Raising a lower bound a few operators at a time: one C–H σ bond and one C–S σ bond of dimethyl sulfone with its S–C3 bond stretched to 3.00 Å, in a state of higher spin

Dimethyl sulfone (C₂H₆O₂S, SMILES CS(C)(=O)=O, with its heavy atoms numbered from the left), with its S–C3 bond stretched from 1.81 to 3.00 Å. Bond lengths in Å: C3–H10 1.08. We keep 4 electrons in 4 atom-centred combinations of RHF/6-31G orbitals, and freeze the other 46. They are 1 = sp(C3→H10), 2 = s(H10), 3 = sp(S→C3), 4 = p(C3→S).

Let a_p and b_p remove an up and a down electron from orbital p, and E_pq = a_p†a_q + b_p†b_q. Then H = Σ h_pq E_pq + ½ Σ (pq|rs) (E_pq E_rs − δ_qr E_ps) is defined by these rounded integrals, with h_pq = h_qp and (pq|rs) = (qp|rs) = (rs|pq). Any others are set to zero. That can drop small repulsion integrals. With that and the rounding, this H is only a model of the active space. Energies are in millihartree.
h11 = −1601, h22 = −1325, h33 = −1555, h44 = −1437, h12 = −434, h13 = −3, h14 = −64, h23 = 4, h24 = 20, h34 = −189
(11|11) = 794, (11|22) = 494, (11|33) = 214, (11|44) = 492, (22|22) = 827, (22|33) = 175, (22|44) = 310, (33|33) = 620, (33|44) = 264, (44|44) = 444
(12|12) = 13, (14|14) = 50, (24|24) = 4, (34|34) = 5
(11|12) = 6, (11|14) = 4, (11|23) = −2, (11|24) = 4, (11|34) = −7, (22|12) = 25, (22|14) = −4, (22|23) = −8, (22|24) = −14, (33|14) = 15, (33|24) = 5, (33|34) = 8, (44|12) = −8, (44|14) = 12, (44|24) = 9, (44|34) = −4
(12|24) = −2, (13|14) = −3, (14|34) = 2

Here we take a higher spin than the mean field has, and keep the same orbitals and geometry.

E₀ is the lowest energy of this finite-basis H for N↑ = 3 up and N↓ = 1 down electrons. Write u_p = a_p†a_p and d_p = b_p†b_p for the occupations. ⟨H⟩ is linear in the moments, the expectation values of normal-ordered products, which make up the reduced density matrices (RDMs). As H is real, we can take the state to be real, so that a product and its adjoint have the same moment. Minimizing ⟨H⟩ over all values of the moments that meet a chosen set of necessary conditions is a semidefinite program, and gives a lower bound (the variational 2-RDM method, or bootstrap).

The N-representability conditions that we impose are:
- Sum rules: ⟨(N↑ − 3)X⟩ = ⟨(N↓ − 1)X⟩ = 0, where X is 1, a_p†a_q or b_p†b_q.
- Products of occupations have the moments of some probability distribution over determinants. Any other moment has the box bounds ±0.5.
- The square O†O has ⟨O†O⟩ ≥ 0 for every real combination O of the operators in a chosen basis, so that their moment matrix ⟨A†B⟩ is positive semidefinite. It has a block for each way of changing N↑ and N↓: a†a (with b†b and 1), a†b, b†a, aa, ba, bb, a†a†, a†b†, b†b†, a, b, a† and b†. Complete blocks give the P (pair), Q (hole pair) and G (particle–hole) conditions.

This H is small enough to diagonalize, so we do that first. To make a trial state, we take the main kets of the exact lowest state, and optimize and round their amplitudes. This trial state, which we don't normalize, gives an upper bound. In its kets, pq creates the singlet pair a_p†b_q† + a_q†b_p†, pp creates a_p†b_p†, and a lone p creates a_p†.
ψ = 100|12 3 4⟩ + 92|11 3 4⟩ + 72|22 3 4⟩ − 17|33 1 4⟩ − 17|33 2 4⟩ + 14|44 2 3⟩ + 11|44 1 3⟩ + 10|11 2 3⟩ − 8|22 1 3⟩ − 4|14 2 3⟩ + |11 2 4⟩ − |22 1 4⟩
Its energy is U ≈ −4708.528, and its correlation energy, counted from the determinant of its most occupied natural orbitals, is 15.0. The orbitals hold 1.09, 0.89, 1.02 and 1.00 electrons. By the gap we mean U minus the lower bound, and by a gain or loss a rise or fall of the lower bound. We also solve with complete blocks beforehand, and use that bound and E₀ to judge our progress and decide when to stop.

We start with the operators that come nearest to annihilating ψ, those whose ⟨A†A⟩ in ψ is under 0.3 times its average over all states with this number and spin:
Block a†a: a3†a1, a3†a2, a3†a4, a4†a1, a4†a2, a4†a3, b1†b3, b1†b4, b2†b3, b2†b4, d3, b3†b4, b4†b3, d4
Block a†b: all but a1†b1, a1†b2, a2†b1 and a2†b2
Block aa: a2a1
Block ba: b3a1, b4a1, b3a2, b4a2, b3a3, b4a3, b3a4, b4a4
Block a†b†: a3†b1†, a3†b2†, a3†b3†, a3†b4†, a4†b1†, a4†b2†, a4†b3†, a4†b4†
Block b†b†: b1†b2†
Block b: b3, b4
Block a†: a3†, a4†
The bound is then −5541.

At each step we look for single operators or small groups that would rule out the current minimizer, and shortlist them, mainly by cheap estimates that use ψ. We try each candidate by solving again, and keep the one that raises the bound most per operator. Those that we show or work through are picked afterwards: the winner, and a sample that favours large gains and violations. Choices are made before rounding, and ties or very near ties are broken arbitrarily. Gains, losses and computed bounds follow from the rounded gaps, so a very small gain or loss shows as zero. Moments, matrix entries, weights and other diagnostics are each rounded from unrounded values, so they can disagree in the last digits, or show as zero when small. Numbers are computed in floating point unless they are called proved. Proved bounds are rounded outwards, and the windows between them come from the printed numbers, as do percentages. By the minimizer we mean the optimal moments, taken near their analytic centre if they aren't unique.

The dual solution is a certificate: it writes ⟨H⟩ as the bound plus nonnegative terms, such as weighted squares. A term's slack is its value in ψ, so the slacks add up to the gap and show where the bound, or ψ, falls short. In a tight certificate, an operator's square can therefore have a large weight only if the operator nearly annihilates ψ. A certificate's split into squares isn't unique, so squares that we quote in different places can come from different splits.

Step 1. The gap is 832. We try 31 candidates, and show 9.
Terms with most slack, taking at most one from each block: 608⟨u1u3u4d1⟩ has 152; 797⟨u2u3u4d2⟩ has 122; 409⟨u2u3u4d1⟩ has 111.
(a) The minimizer has ⟨b2†b4⟩ = −0.50 (0.06 in ψ; coefficient 40 in ⟨H⟩, counting every term with this moment), ⟨b1†b4⟩ = 0.5 (0.07 in ψ; coefficient −128 in ⟨H⟩), ⟨d1⟩ = 0.00 (0.52 in ψ), ⟨d2⟩ = 0.00, ⟨d4⟩ = 0.21, ⟨d1d2⟩ = 0, ⟨d1d4⟩ = 0, ⟨b1†b2⟩ = 0.5 and ⟨d1b2†b4⟩ = 0.00. For O = d1 − b1†b2 − 0.9 b1†b4,
⟨O†O⟩ = ⟨d1⟩ + [⟨d2⟩ − ⟨d1d2⟩] + 0.81[⟨d4⟩ − ⟨d1d4⟩] − 2⟨b1†b2⟩ − 1.8⟨b1†b4⟩ + 1.8[⟨b2†b4⟩ − ⟨d1b2†b4⟩] = 0.00 + 0.00 + 0.17 − 1.00 − 0.90 − 0.90 = −2.63, against 0.01 in ψ.
Adding d1 and b1†b2 gains 460, and separately they gain 54 and 23.
(b) The minimizer has ⟨u2d2⟩ = 0.00, ⟨u2d4⟩ = 0.21 and ⟨u2b2†b4⟩ = 0.00. For O = a2†b2 + a2†b4,
⟨O†O⟩ = [⟨d2⟩ − ⟨u2d2⟩] + [⟨d4⟩ − ⟨u2d4⟩] + 2[⟨b2†b4⟩ − ⟨u2b2†b4⟩] = 0.00 + 0.00 − 1.00 = −1.00, against 0.36 in ψ.
Adding a2†b2 gains 36. The new minimizer satisfies this square mainly by moving ⟨u2b2†b4⟩ from 0.00 to −0.5.
(c) The minimizer has ⟨a1†a3⟩ = 0.5 (0.00 in ψ; coefficient −6 in ⟨H⟩) and ⟨a1†a4⟩ = 0.5 (0.04 in ψ; coefficient −128 in ⟨H⟩). For A = a1†b4†, B = a3†b4† and C = a4†b4†,
⟨A†A⟩ = 1 − ⟨u1⟩ − ⟨d4⟩ + ⟨u1d4⟩ = 0.00
⟨A†B⟩ = −⟨a1†a3⟩ + ⟨d4a1†a3⟩ = −0.50, ⟨B†B⟩ = 1 − ⟨u3⟩ − ⟨d4⟩ + ⟨u3d4⟩ = 0.23
⟨A†C⟩ = −⟨a1†a4⟩ + ⟨d4a1†a4⟩ = −0.51, ⟨B†C⟩ = −⟨a3†a4⟩ + ⟨d4a3†a4⟩ = −0.36, ⟨C†C⟩ = 1 − ⟨u4⟩ − ⟨d4⟩ + ⟨u4d4⟩ = 0.54
So O = A + 0.8B + 0.6C has ⟨O†O⟩ = −1.4, against 0.39 in ψ.
Adding a1†b4† gains 91.
Gains from other candidates: the constant → 111; u4 → 106; d1 → 54; a1†b1 → 64; a1†b3† → 50; b1 and b2 → 442.
We keep d1 and b1†b2. The operator d1 − 1.1 b1†b2 takes an electron from the antibonding combination of sp(C3→H10) and s(H10), φ1 − 1.1φ2 (where φ_p is orbital p), which holds only 0.008 down electrons. So its square averages to only 0.018 in ψ, against 0.52 for d1 alone. The new certificate has d1 in the square of d1 − 0.94 b1†b2 − 0.07 b1†b4 + 0.06 a3†a4 + …, with weight 442, and its cross terms with d1 supply −834 of the coefficient −868 of ⟨b1†b2⟩ in ⟨H⟩.

In tables, O combines the new operators, and perhaps some already in the basis, so that its square has a negative average at the minimizer.

Step 2. The gap is 372. We try 32 candidates, and show 6.
Slack in each block or other part of the certificate, leaving out any that rounds to zero: box bounds 239, determinants 116, a†a 12, a†b 5.
Terms with most slack: 434⟨u2u3u4d2⟩ has 66; 199⟨u1u3u4d1⟩ has 50; 100(0.5 + ⟨a1†b4†b1a4⟩) has 49.
The off-diagonal moments that lower the minimizer's energy most, relative to ψ, are ⟨a1†a4⟩ = 0.5 (0.04 in ψ; coefficient −128 in ⟨H⟩), ⟨a1†b4†b1a4⟩ = −0.5 (−0.01 in ψ; coefficient 100 in ⟨H⟩), ⟨a1†b2†b1a2⟩ = −0.5 (0.28 in ψ; coefficient 26 in ⟨H⟩) and ⟨a1†b1†b2a2⟩ = −0.5 (0.20 in ψ; coefficient 26 in ⟨H⟩).
The minimizer has ⟨a2†b2†b1a4⟩ = 0.5 (−0.02 in ψ; coefficient −4 in ⟨H⟩), ⟨d1⟩ = 0.45, ⟨d2⟩ = 0.50, ⟨u2d1⟩ = 0.45 and ⟨u4d2⟩ = 0.50. For O = a2†b1 + a4†b2,
⟨O†O⟩ = [⟨d1⟩ − ⟨u2d1⟩] + [⟨d2⟩ − ⟨u4d2⟩] − 2⟨a2†b2†b1a4⟩ = 0.00 + 0.00 − 1.00 = −1.00, against 0.29 in ψ.
Adding a2†b1 would constrain ⟨u2b1†b4⟩ and ⟨a2†b2†b1a4⟩, whose box-bound terms have slack 7 + 2 = 9. It gains 12.
Other candidates:
add | O | ⟨O†O⟩ | in ψ | gain
u1, a1†a2, a2†a1 | b2†b4 + 0.6 u1 − 0.6 a1†a2 − 0.4 a2†a1 | −1.5 | 0.09 | 169
u2 | u2 − a3†a1 − a4†a1 | −1.5 | 0.37 | 97
d2 | a3†a1 + a4†a1 − d2 | −1.5 | 0.42 | 42
a1†b2 | a1†b2 + a2†b4 | −1.0 | 0.11 | 86
a1† | a3† + 0.6 a1† | −0.43 | 0.16 | 33
We keep u2, which counts the up electrons in s(H10). The new certificate has u2 in the square of d3 − 0.96 u2 + 0.89 d4 − 0.1 b1†b2 + …, with weight 195, and its cross terms with u2 supply 38 of the coefficient 50 of ⟨u2b1†b2⟩ in ⟨H⟩.

Step 3. The gap is 274.9. We try 30 candidates, and show 7.
Slack by part: box bounds 144, determinants 53, a†a 75, a†b 3.
Terms with most slack: the square of d3 − 0.92 u2 + 0.83 d4 + 0.74 d1 + … with weight 198 has 58; 100(0.5 + ⟨a1†b4†b1a4⟩) has 49; 254⟨u2u3u4d2⟩ has 39.
Off the diagonal, the energy is lowered most by ⟨a1†b4†b1a4⟩ = −0.5 (−0.01 in ψ; coefficient 100 in ⟨H⟩), ⟨a3†a4⟩ = 0.10 (0.00 in ψ; coefficient −378 in ⟨H⟩), ⟨b3†b4⟩ = 0.10 (0.01 in ψ; coefficient −378 in ⟨H⟩) and ⟨a1†a4⟩ = 0.28 (0.04 in ψ; coefficient −128 in ⟨H⟩).
The minimizer has ⟨a1†b1†b2a2⟩ = −0.5 (0.20 in ψ; coefficient 26 in ⟨H⟩), ⟨d1a1†a2⟩ = 0.5 (0.26 in ψ; coefficient 12 in ⟨H⟩), ⟨u1⟩ = 0.63, ⟨d1⟩ = 0.37, ⟨d2⟩ = 0.38, ⟨u1u2⟩ = 0.25, ⟨d1d2⟩ = 0 and ⟨b1†b2⟩ = 0.37. For O = a2†a1 − 0.9 d1 + 0.9 b1†b2,
⟨O†O⟩ = [⟨u1⟩ − ⟨u1u2⟩] + 0.81⟨d1⟩ + 0.81[⟨d2⟩ − ⟨d1d2⟩] − 1.8⟨d1a1†a2⟩ + 1.8⟨a1†b1†b2a2⟩ − 1.62⟨b1†b2⟩ = 0.38 + 0.30 + 0.31 − 0.90 − 0.90 − 0.60 = −1.41, against 0.45 in ψ.
Adding a2†a1 would constrain ⟨a1†b1†b2a2⟩, ⟨d1a1†a2⟩, ⟨a1†a2⟩, ⟨u1a2†a4⟩ and 2 more, whose box-bound terms have slack 18 + 9 + 4 + 3 + 4 = 38. It gains 58.0.
Other candidates:
add | O | ⟨O†O⟩ | in ψ | gain
a1†b1 | a1†b1 − a4†b4 + 0.9 a4†b3 | −1.5 | 0.25 | 59.2
a2†b2 | a2†b2 + 0.9 a1†b4 + 0.9 a3†b2 | −1.4 | 0.22 | 24.5
b2a2 | b2a2 − 0.9 b4a1 | −0.85 | 0.12 | 2.1
a1†b1† | a1†b1† − 0.7 a4†b2† | −0.29 | 0.14 | 15.7
a1†b4† | a3†b1† − 0.7 a1†b4† | −0.47 | 0.21 | 43.4
a2†b4† | a2†b4† + a3†b4† + 0.7 a4†b2† | −1.2 | 0.56 | 20.3
We keep a1†b1, which flips the spin in sp(C3→H10).

Step 4. The gap is 215.7. We try 29 candidates, and show 11.
(a) The minimizer has ⟨a1†b1†b2a2⟩ = −0.5 (0.20 in ψ; coefficient 26 in ⟨H⟩), ⟨d1a1†a2⟩ = 0.5 (0.26 in ψ; coefficient 12 in ⟨H⟩), ⟨u1⟩ = 0.62, ⟨d1⟩ = 0.39, ⟨d2⟩ = 0.42, ⟨u1u2⟩ = 0.19, ⟨d1d2⟩ = 0 and ⟨b1†b2⟩ = 0.40. For O = a2†a1 − d1 + 0.9 b1†b2,
⟨O†O⟩ = [⟨u1⟩ − ⟨u1u2⟩] + ⟨d1⟩ + 0.81[⟨d2⟩ − ⟨d1d2⟩] − 2⟨d1a1†a2⟩ + 1.8⟨a1†b1†b2a2⟩ − 1.8⟨b1†b2⟩ = 0.43 + 0.39 + 0.34 − 1.00 − 0.90 − 0.72 = −1.46, against 0.42 in ψ.
Adding a2†a1 would constrain ⟨a1†b1†b2a2⟩, ⟨d1a1†a2⟩, ⟨a1†a2⟩, ⟨u1a2†a3⟩ and 2 more, whose box-bound terms have slack 18 + 9 + 4 + 3 + 4 = 38. It gains 53.2.
(b) The minimizer has ⟨a1†b2†b4a2⟩ = 0.5 (0.04 in ψ; coefficient −4 in ⟨H⟩), ⟨u1d2⟩ = 0.42 and ⟨u2d4⟩ = 0.07. For O = b4a2 − 0.7 b2a1,
⟨O†O⟩ = ⟨u2d4⟩ + 0.49⟨u1d2⟩ − 1.4⟨a1†b2†b4a2⟩ = 0.07 + 0.21 − 0.70 = −0.42, against 0.094 in ψ.
Adding b2a1 would constrain ⟨a1†b2†b4a2⟩, whose box-bound term has slack 2. It gains 1.9.
(c) The minimizer has ⟨u1d1⟩ = 0.01, ⟨u2d1⟩ = 0.39 and ⟨u1b1†b2⟩ = 0.00. For O = a2†b1 − 0.9 a1†b2 + 0.7 a1†b1,
⟨O†O⟩ = [⟨d1⟩ − ⟨u2d1⟩] + 0.81[⟨d2⟩ − ⟨u1d2⟩] + 0.49[⟨d1⟩ − ⟨u1d1⟩] + 1.8⟨a1†b1†b2a2⟩ − 1.4⟨d1a1†a2⟩ − 1.26[⟨b1†b2⟩ − ⟨u1b1†b2⟩] = 0.00 + 0.00 + 0.19 − 0.90 − 0.70 − 0.50 = −1.91, against 0.24 in ψ.
Adding a1†b2 and a2†b1 would constrain ⟨a1†b1†b2a2⟩, ⟨d1a1†a2⟩, ⟨a2†b2†b1a4⟩ and ⟨a1†b4†b2a2⟩, whose box-bound terms have slack 18 + 9 + 2 + 2 = 31. They gain 72.3, and separately they gain 38.0 and 18.6.
Gains from other candidates: the constant → 12.4; u3 → 12.0; b2†b1 → 23.3; b4†b2 → 3.6; a2†b2 → 31.1; b1a1, b1a2 and b2a2 → 57.9; a1†b1†, a1†b2† and a2†b2† → 60.4; a2†b4† → 19.1.
We keep a2†a1, which moves an electron from sp(C3→H10) to s(H10). The operator a2†a1 − 1.1 u2 takes an electron from the antibonding combination of sp(C3→H10) and s(H10), φ1 − 1.1φ2, which holds only 0.014 up electrons. So its square averages to only 0.025 in ψ, against 0.56 for a2†a1 alone. The new certificate has a2†a1 in the square of a2†a1 − 0.99 u2 + 0.67 d4 + 0.4 d3 + …, with weight 423, and its cross terms with a2†a1 supply −834 of the coefficient −868 of ⟨a1†a2⟩ in ⟨H⟩.

If a square averages to −v at the minimizer, forcing it up to zero should raise the bound by about kv²/2, where k is its stiffness. A new operator often gains more than that, since it allows other squares too. One extra solve gives the stiffness of every square: 1/k = gᵀ(∇²Φ)⁻¹g, where g is the gradient of that average with respect to the independent moments, and Φ = −μ Σ log det is the interior-point solver's barrier, summed over the blocks and scalar inequalities, at the central path's point with μ = gap/200. These estimates can be a poor guide, so we leave them out at steps where box bounds account for much of the gap, and out of a step's table, or its set of worked examples, if that has an estimate far above the gap.

Step 5. The gap is 162.5. We try 30 candidates, and show 12.
(a) The minimizer has ⟨a2†b4†b2a4⟩ = −0.5 (0.01 in ψ; coefficient 8 in ⟨H⟩), ⟨d2⟩ = 0.50, ⟨d4⟩ = 0.01, ⟨u2d2⟩ = 0.00 and ⟨u4d4⟩ = 0.00. For O = a4†b4 − 0.6 a2†b2,
⟨O†O⟩ = [⟨d4⟩ − ⟨u4d4⟩] + 0.36[⟨d2⟩ − ⟨u2d2⟩] + 1.2⟨a2†b4†b2a4⟩ = 0.01 + 0.18 − 0.60 = −0.41, against 0.12 in ψ.
Adding a2†b2 would give the enlarged matrix the lowest eigenvalue −0.40, whose eigenvector's square has stiffness 130, which suggests a gain of 10. It gains 10.6.
(b) The minimizer has ⟨a1†b2†b1a2⟩ = −0.5 (0.28 in ψ; coefficient 26 in ⟨H⟩), ⟨d1a1†a2⟩ = 0.50 (0.26 in ψ; coefficient 12 in ⟨H⟩), ⟨u2⟩ = 0.50, ⟨d1⟩ = 0.49, ⟨u1u2⟩ = 0.03, ⟨d1d2⟩ = 0 and ⟨b1†b2⟩ = 0.50. For O = a1†a2 − d1 + b1†b2,
⟨O†O⟩ = [⟨u2⟩ − ⟨u1u2⟩] + ⟨d1⟩ + [⟨d2⟩ − ⟨d1d2⟩] − 2⟨d1a1†a2⟩ + 2⟨a1†b2†b1a2⟩ − 2⟨b1†b2⟩ = 0.47 + 0.49 + 0.50 − 1.00 − 1.00 − 1.00 = −1.54, against 0.50 in ψ.
Adding a1†a2 would give eigenvalue −0.67 and stiffness 98, so we expect 22. It gains 109.8.
(c) The minimizer has ⟨u2b1†b2⟩ = 0.50 (0.21 in ψ; coefficient 50 in ⟨H⟩), ⟨u1⟩ = 0.53 and ⟨a1†a2⟩ = 0.50. For O = a2†a1 − u2 + b2†b1,
⟨O†O⟩ = [⟨u1⟩ − ⟨u1u2⟩] + ⟨u2⟩ + [⟨d1⟩ − ⟨d1d2⟩] − 2⟨a1†a2⟩ + 2⟨a1†b2†b1a2⟩ − 2⟨u2b1†b2⟩ = 0.50 + 0.50 + 0.49 − 1.00 − 1.00 − 1.00 = −1.51, against 0.71 in ψ.
Adding b2†b1 would give eigenvalue −0.65 and stiffness 100, so we expect 21. It gains 83.4.
Gains from other candidates: a2†a4 → 10.2; b4†b2 → 5.4; a1†b2 → 95.5; a2†b1 → 89.3; b1†a2 and b2†a1 → 38.8; b2a2 → 2.0; b2a4 → 3.8; a2†b1† → 2.7; a2†b2† → 2.0.
We keep a1†a2, which moves an electron from s(H10) to sp(C3→H10). The new certificate has a1†a2 in the square of u2 − 0.76 d4 − 0.76 d1 + 0.52 a1†a2 + …, with weight 401.

Step 6. The gap is 52.7. We try 31 candidates, and show 11.
Slack by part: box bounds 6, a†a 44, a†b 3.
(a) The minimizer has ⟨a2†b2†b1a4⟩ = 0.5 (−0.02 in ψ; coefficient −4 in ⟨H⟩), ⟨d1⟩ = 0.48, ⟨d2⟩ = 0.47, ⟨u2d1⟩ = 0.34 and ⟨u4d2⟩ = 0.47. For O = a4†b2 + 0.9 a2†b1,
⟨O†O⟩ = [⟨d2⟩ − ⟨u4d2⟩] + 0.81[⟨d1⟩ − ⟨u2d1⟩] − 1.8⟨a2†b2†b1a4⟩ = 0.00 + 0.11 − 0.90 = −0.79, against 0.24 in ψ.
Adding a2†b1 would give eigenvalue −0.49 and stiffness 68, so we expect 8.2. It gains 19.1.
(b) The minimizer has ⟨u2⟩ = 0.51, ⟨u2u4⟩ = 0.47 and ⟨d1d2⟩ = 0. For O = a4†a2 − 0.7 b2†b1,
⟨O†O⟩ = [⟨u2⟩ − ⟨u2u4⟩] + 0.49[⟨d1⟩ − ⟨d1d2⟩] − 1.4⟨a2†b2†b1a4⟩ = 0.04 + 0.24 − 0.70 = −0.42, against 0.29 in ψ.
Adding b2†b1 would give eigenvalue −0.48 and stiffness 120, so we expect 14. It gains 31.2.
Gains from other candidates: u1 → 30.6; a2†a4 → 9.7; b4†b2 → 4.8; a2†b2 → 6.4; b1†a1, b2†a2 and b4†a4 → 2.2; b2a4 → 3.6; a2†b3† → 0.0; a2†b4† → 3.6; a1† and a2† → 3.2.
We keep b2†b1, which moves an electron from sp(C3→H10) to s(H10). The new certificate has b2†b1 in the square of d1 − 0.58 b1†b2 − 0.56 u2 + 0.27 b2†b1 + …, with weight 366.

Step 7. The gap is 21.50. We try 29 candidates, and show 13.
Slack by part: box bounds 4.1, a†a 13.9, a†b 3.5.
Terms with most slack: the square of u2 − 0.82 a2†a1 − 0.64 d4 − 0.5 b1†b2 + … with weight 388 has 9; 8.0(0.5 + ⟨a2†b4†b2a4⟩) has 4.1.
(a) The minimizer has ⟨a2†b4†b2a4⟩ = −0.5 (0.01 in ψ; coefficient 8 in ⟨H⟩), ⟨u2⟩ = 0.46, ⟨u4⟩ = 0.90, ⟨d2⟩ = 0.34, ⟨d4⟩ = 0.10, ⟨u2d4⟩ = 0.05 and ⟨u4d2⟩ = 0.33. For O = a4†b2† + 0.7 a2†b4†,
⟨O†O⟩ = [1 − ⟨u4⟩ − ⟨d2⟩ + ⟨u4d2⟩] + 0.49[1 − ⟨u2⟩ − ⟨d4⟩ + ⟨u2d4⟩] + 1.4⟨a2†b4†b2a4⟩ = 0.09 + 0.24 − 0.70 = −0.37, against 0.29 in ψ.
Adding a2†b4† would give eigenvalue −0.29 and stiffness 180, so we expect 7.6. It gains 4.88.
(b) The minimizer has ⟨u1u2⟩ = 0.107 (0.01 in ψ), ⟨u2⟩ = 0.461 and ⟨a1†a2⟩ = 0.478. For O = a1†a2 + 0.8 u2 − 0.8,
⟨O†O⟩ = [⟨u2⟩ − ⟨u1u2⟩] + 0.64⟨u2⟩ + 0.64 − 1.6⟨a1†a2⟩ − 1.28⟨u2⟩ = 0.354 + 0.295 + 0.640 − 0.765 − 0.590 = −0.066, against 0.018 in ψ.
Adding the constant would give eigenvalue −0.056 and stiffness 2000, so we expect 3.1. It gains 13.99.
(c) The minimizer has ⟨u2d2⟩ = 0.12 and ⟨u4d4⟩ = 0.07. For O = a4†b4 − 0.8 a2†b2,
⟨O†O⟩ = [⟨d4⟩ − ⟨u4d4⟩] + 0.64[⟨d2⟩ − ⟨u2d2⟩] + 1.6⟨a2†b4†b2a4⟩ = 0.03 + 0.14 − 0.80 = −0.63, against 0.21 in ψ.
Adding a2†b2 would give eigenvalue −0.48 and stiffness 480, so we expect 55, except that a gain can't exceed the gap. It gains 8.96.
Gains from other candidates: u1 → 13.47; a2†a3 → 0.07; u3 → 11.48; d2 → 13.99; b3†b1 → 1.10; a2†b1 → 3.20; b2a4 → 3.05; a1†a3† and a1†a4† → 2.13; a1†b1† → 0.57; a1† and a2† → 4.23.
We keep the constant.

Step 8. The gap is 7.51. We try 30 candidates, and show 10.
(a) The minimizer has ⟨a2†b4†b2a4⟩ = −0.5 (0.01 in ψ; coefficient 8 in ⟨H⟩), ⟨u2d4⟩ = 0.02 and ⟨u4d2⟩ = 0.41. For O = b4a2 + 0.7 b2a4,
⟨O†O⟩ = ⟨u2d4⟩ + 0.49⟨u4d2⟩ + 1.4⟨a2†b4†b2a4⟩ = 0.02 + 0.20 − 0.70 = −0.48, against 0.24 in ψ.
Adding b2a4 would constrain ⟨a2†b4†b2a4⟩, whose box-bound term has slack 4.1. It gains 3.20.
(b) The minimizer has ⟨u2⟩ = 0.45, ⟨d2⟩ = 0.42, ⟨u2u4⟩ = 0.44 and ⟨d2d4⟩ = 0. For O = a4†a2 + 0.7 b4†b2,
⟨O†O⟩ = [⟨u2⟩ − ⟨u2u4⟩] + 0.49[⟨d2⟩ − ⟨d2d4⟩] + 1.4⟨a2†b4†b2a4⟩ = 0.01 + 0.21 − 0.70 = −0.48, against 0.24 in ψ.
Adding b4†b2 would constrain ⟨a2†b4†b2a4⟩, whose box-bound term has slack 4.1. It gains 4.92.
(c) The minimizer has ⟨u4⟩ = 0.99 and ⟨d4⟩ = 0.04. For O = a4†b2† + 0.6 a2†b4†,
⟨O†O⟩ = [1 − ⟨u4⟩ − ⟨d2⟩ + ⟨u4d2⟩] + 0.36[1 − ⟨u2⟩ − ⟨d4⟩ + ⟨u2d4⟩] + 1.2⟨a2†b4†b2a4⟩ = 0.00 + 0.19 − 0.60 = −0.41, against 0.22 in ψ.
Adding a2†b4† would constrain ⟨a2†b4†b2a4⟩, whose box-bound term has slack 4.1. It gains 3.97.
Gains from other candidates: a2†a4 → 4.45; b3†b2 → 0.81; a2†b2 → 4.82; b2†a1, b2†a2 and b4†a4 → 0.00; b1a1 → 0.06; b2a1 → 0.42; b2a2 → 0.72.
We keep b4†b2, which moves an electron from s(H10) to p(C3→S).

Step 9. The gap is 2.590. We try 27 candidates, and show 9.
Slack by part: a†a 2.34, a†b 0.25.
Terms with most slack: the square of u2 + 0.85 a1†a2 + 0.46 d1 − 1.1 + … with weight 270 has 1.4.
add | lowest eigenvector of the enlarged matrix | eigenvalue −v | eigenvector's square in ψ | k | kv²/2 | gain
u1 | 0.5 u1 + 0.5 a2†a1 − 0.3 a1†a2 − 0.3 + … | −0.0033 | 0.0022 | 55000 | 0.30 | 1.206
a1†a4 | 0.5 u2 − 0.4 a2†a1 − 0.4 b1†b4 − 0.09 a1†a4 + … | −0.0028 | 0.0065 | 340 | 0.001 | 1.075
u4 | 0.5 u4 − 0.4 a2†a1 − 0.4 b2†b4 + 0.4 u2 + … | −0.0029 | 0.010 | 19000 | 0.080 | 1.196
b3†b1 | 0.7 a4†a2 + 0.4 a3†a1 − 0.4 a4†a1 − 0.05 b3†b1 + … | −0.00038 | 0.0014 | 23 | <0.001 | 0.010
b3†b2 | 0.5 u2 + 0.5 a4†a2 − 0.3 d4 − 0.06 b3†b2 + … | −0.00077 | 0.0021 | 18 | <0.001 | 0.033
a1†b2 | 0.6 a1†b2 − 0.5 a1†b1 − 0.3 a2†b4 − 0.3 a2†b3 + … | −0.015 | 0.0002 | 4.8 | 0.001 | 0.940
a2†b2 | 0.8 a4†b4 − 0.4 a1†b1 − 0.4 a2†b2 + 0.2 a4†b2 + … | −0.014 | 0.0003 | 16 | 0.002 | 0.344
b1a2, b2a2 | 0.6 b2a2 − 0.5 b1a2 + 0.4 b4a1 − 0.3 b3a2 + … | −0.012 | 0.0002 | 1300 | 0.094 | 0.380
a1†b1†, a2†b1† | 0.7 a1†b1† + 0.5 a2†b1† + 0.4 a4†b2† − 0.2 a3†b2† + … | −0.0049 | 0.00027 | 9700 | 0.12 | 0.297
We keep u1, which counts the up electrons in sp(C3→H10). The operator u1 − 1.1 a1†a2 takes an electron from the antibonding combination of sp(C3→H10) and s(H10), φ1 − 1.1φ2, which holds only 0.014 up electrons. So its square averages to only 0.024 in ψ, against 0.56 for u1 alone. The new certificate has u1 in the square of u1 − 0.89 a1†a2 − 0.79 u2 + 0.78 a2†a1 + …, with weight 236, and its cross terms with u1 supply −419 of the coefficient −868 of ⟨a1†a2⟩ in ⟨H⟩.

Step 10. The gap is 1.384. We try 26 candidates, and show 9.
Terms with most slack: the square of d4 + 0.97 a4†a1 + 0.95 d1 − 1.49 + … with weight 79 has 0.90.
(a) The minimizer has ⟨a1†b4†b1a2⟩ = 0.0414 (0.031 in ψ; coefficient 0 in ⟨H⟩), ⟨u2d2⟩ = 0.148 (0.155 in ψ), ⟨u1d4⟩ = 0.008, ⟨u2d1⟩ = 0.274, ⟨u2b1†b2⟩ = 0.2033 and ⟨a1†b4†b2a2⟩ = 0.0255. For O = b2a2 + 0.8 b4a1 − 0.8 b1a2,
⟨O†O⟩ = ⟨u2d2⟩ + 0.64⟨u1d4⟩ + 0.64⟨u2d1⟩ + 1.6⟨a1†b4†b2a2⟩ − 1.6⟨u2b1†b2⟩ − 1.28⟨a1†b4†b1a2⟩ = 0.1480 + 0.0051 + 0.1754 + 0.0408 − 0.3253 − 0.0530 = −0.0090, against 0.00077 in ψ.
Adding b1a2 and b2a2 would give eigenvalue −0.0061 and stiffness 2600, so we expect 0.048. They gain 0.352, and separately they gain 0.000 and 0.020.
(b) The minimizer has ⟨a1†b4†b1a2⟩ = 0.041 (0.031 in ψ; coefficient 0 in ⟨H⟩) and ⟨u1b1†b2⟩ = 0.265 (0.273 in ψ; coefficient 12 in ⟨H⟩). For A = a1†b2, B = a1†b1 and C = a2†b4,
⟨A†A⟩ = ⟨d2⟩ − ⟨u1d2⟩ = 0.146
⟨A†B⟩ = ⟨b1†b2⟩ − ⟨u1b1†b2⟩ = 0.2011, ⟨B†B⟩ = ⟨d1⟩ − ⟨u1d1⟩ = 0.271
⟨A†C⟩ = −⟨a1†b4†b2a2⟩ = −0.0255, ⟨B†C⟩ = −⟨a1†b4†b1a2⟩ = −0.0414, ⟨C†C⟩ = ⟨d4⟩ − ⟨u2d4⟩ = 0.007
So O = A − 0.9B − 0.9C has ⟨O†O⟩ = −0.012, against 0.0006 in ψ.
Adding a1†b2 would give eigenvalue −0.0072 and stiffness 0.61, so we expect less than 0.001. It gains 0.686.
Gains from other candidates: b3†b1 → 0.009; b4†b1 → 0.046; a2†b1 → 0.075; b1†a1, b1†a2 and b2†a1 → 0.136; b2a2 → 0.020; b2a4 → 0.000; a2†b4† → 0.035.
We keep a1†b2, which moves an electron from s(H10) to sp(C3→H10) and flips its spin. The operator a1†b2 − 0.9 a1†b1 takes an electron from the antibonding combination of s(H10) and sp(C3→H10), φ2 − 0.9φ1, which holds only 0.008 down electrons. So its square averages to only 0.0061 in ψ, against 0.15 for a1†b2 alone. The new certificate has a1†b2 in the square of a1†b2 + 0.67 a4†b2 − 0.66 a1†b1 + 0.29 a4†b1 + …, with weight 216, and its cross terms with a1†b2 supply −287 of the coefficient −868 of ⟨b1†b2⟩ in ⟨H⟩.

Step 11. The gap is 0.698. We try 22 candidates, and show 8.
Terms with most slack: the square of u2 + 0.93 a1†a2 − 0.64 a2†a1 − 0.63 u1 + … with weight 260 has 0.42; the square of a3†b4 + 0.94 a4†b3 − 0.81 a4†b4 − 0.54 a4†b2 + … with weight 183 has 0.10.
(a) The minimizer has ⟨a2†b4†b1a4⟩ = 0 (0.011 in ψ; coefficient 0 in ⟨H⟩) and ⟨d1⟩ = 0.515 (0.524 in ψ). For A = a4†b4, B = a1†b1 and C = a2†b1,
⟨A†A⟩ = ⟨d4⟩ − ⟨u4d4⟩ = 0.001
⟨A†B⟩ = −⟨a1†b4†b1a4⟩ = 0.012, ⟨B†B⟩ = ⟨d1⟩ − ⟨u1d1⟩ = 0.272
⟨A†C⟩ = −⟨a2†b4†b1a4⟩ = 0, ⟨B†C⟩ = −⟨d1a1†a2⟩ = −0.254, ⟨C†C⟩ = ⟨d1⟩ − ⟨u2d1⟩ = 0.241
So O = A − 0.7B − 0.7C has ⟨O†O⟩ = −0.013, against less than 0.0001 in ψ.
Adding a2†b1 would give eigenvalue −0.010 and stiffness 0.065, so we expect less than 0.001. It gains 0.335.
(b) The minimizer has ⟨d2b1†b4⟩ = 0.0008 (0.0000 in ψ; coefficient −4 in ⟨H⟩), ⟨d1d2⟩ = 0 and ⟨d2d4⟩ = 0. For O = b2b1 + b4b2,
⟨O†O⟩ = ⟨d1d2⟩ + ⟨d2d4⟩ − 2⟨d2b1†b4⟩ = 0.00000 + 0.00000 − 0.00160 = −0.00160, against 0 in ψ.
Adding b2b1 and b4b2 would give eigenvalue −0.00083 and stiffness 68000, so we expect 0.023. They gain 0.026.
(c) The minimizer has ⟨a1†b3†b2a4⟩ = 0.006 (0.000 in ψ; coefficient 0 in ⟨H⟩) and ⟨d2⟩ = 0.441 (0.449 in ψ). For A = a1†b2, B = a4†b3 and C = a2†b2,
⟨A†A⟩ = ⟨d2⟩ − ⟨u1d2⟩ = 0.150
⟨A†B⟩ = −⟨a1†b3†b2a4⟩ = −0.0060, ⟨B†B⟩ = ⟨d3⟩ − ⟨u4d3⟩ = 0.000
⟨A†C⟩ = −⟨d2a1†a2⟩ = −0.210, ⟨B†C⟩ = −⟨a2†b3†b2a4⟩ = 0, ⟨C†C⟩ = ⟨d2⟩ − ⟨u2d2⟩ = 0.289
So O = A + B + 0.7C has ⟨O†O⟩ = −0.014, against 0.0001 in ψ.
Adding a2†b2 would give eigenvalue −0.0075 and stiffness 0.13, so we expect less than 0.001. It gains 0.402.
Gains from other candidates: a2†a4 → 0.027; b3†b1 → 0.008; b3†b2 → 0.034; b1a1, b2a1 and b2a2 → 0.495; b1a4 → 0.000.
We keep a2†b2, which flips the spin in s(H10). The operator a2†b2 + 1.1 a1†b2 puts an electron into the bonding combination of s(H10) and sp(C3→H10), φ2 + 1.1φ1, which already holds 0.99 up electrons. So its square averages to only 0.013 in ψ, against 0.29 for a2†b2 alone. The new certificate has a2†b2 in the square of a1†b2 + 0.43 a2†b2 − 0.31 a1†b1 + 0.2 a2†b4 + …, with weight 317.

With 12 operators added, the bound is −4708.824 and the gap is 0.296. We stop here, because little is left to gain in this way.

To judge what completing one block would gain, we can add up kv²/2 over the negative eigenvectors that it would have at the last minimizer:
block | lowest eigenvalue | Σ kv²/2 | gain
a†a | −0.0076 | <0.001 | 0.210
a†b | −0.011 | <0.001 | 0.213
b†a | −0.00045 | <0.001 | 0.000
aa | 0.0009 | 0 | 0.000
ba | −0.0073 | <0.001 | 0.213
bb | −0.0026 | 0.046 | 0.087
a†a† | −0.000019 | 0 | 0.003
a†b† | −0.0063 | <0.001 | 0.096
b†b† | 0.0017 | 0 | 0.000
Completing every block, which gives all of P, Q and G, would leave a gap of 0.083. Adding the T1 and T2 conditions as well, ⟨O†O + OO†⟩ ≥ 0 for every cubic O, would leave 0.083.

The sum-of-squares certificate for the conditions that we chose, rounded to rational numbers and verified in exact arithmetic, proves E₀ ≥ −4708.825. These are some of its main squares:
weight | operator | slack
766 | d1 + 0.69 d4 + 0.57 d3 + 0.49 b2†b1 + … | 0.102
633 | a4†b2 + 0.19 a1†b2 − 0.06 a2†b4 + 0.04 a2†b3 + … | 0.004
526 | a4†b1 − 0.16 a4†b4 − 0.08 a2†b4 + 0.08 a1†b1 + … | <0.0001
261 | u1 + 0.82 a2†a1 − 0.71 a1†a2 − 0.52 u2 + … | 0.043
183 | a3†a4 − 0.45 u2 − 0.42 b1†b4 − 0.41 a3†a1 + … | 0.059
79 | a4†a2 − 0.68 u2 − 0.58 b1†b4 − 0.55 a4†a1 + … | 0.024
To see why a4†b2 and a1†b2 go together, note that a4†b2|22 1 3⟩ = a1†b2|22 3 4⟩. These kets have amplitudes −8 and 72 in ψ, so they cancel in a4†b2 + 0.11 a1†b2. Its square averages to less than 0.000001 in ψ, against 0.0019 for a4†b2 alone.

With the trial state, we have proved −4708.825 ≤ E₀ ≤ −4708.528, a window of 0.297, or 2.0% of ψ's correlation energy. Our earlier diagonalization gave E₀ ≈ −4708.611, so the lower bound is off by 0.214 and the upper by 0.083.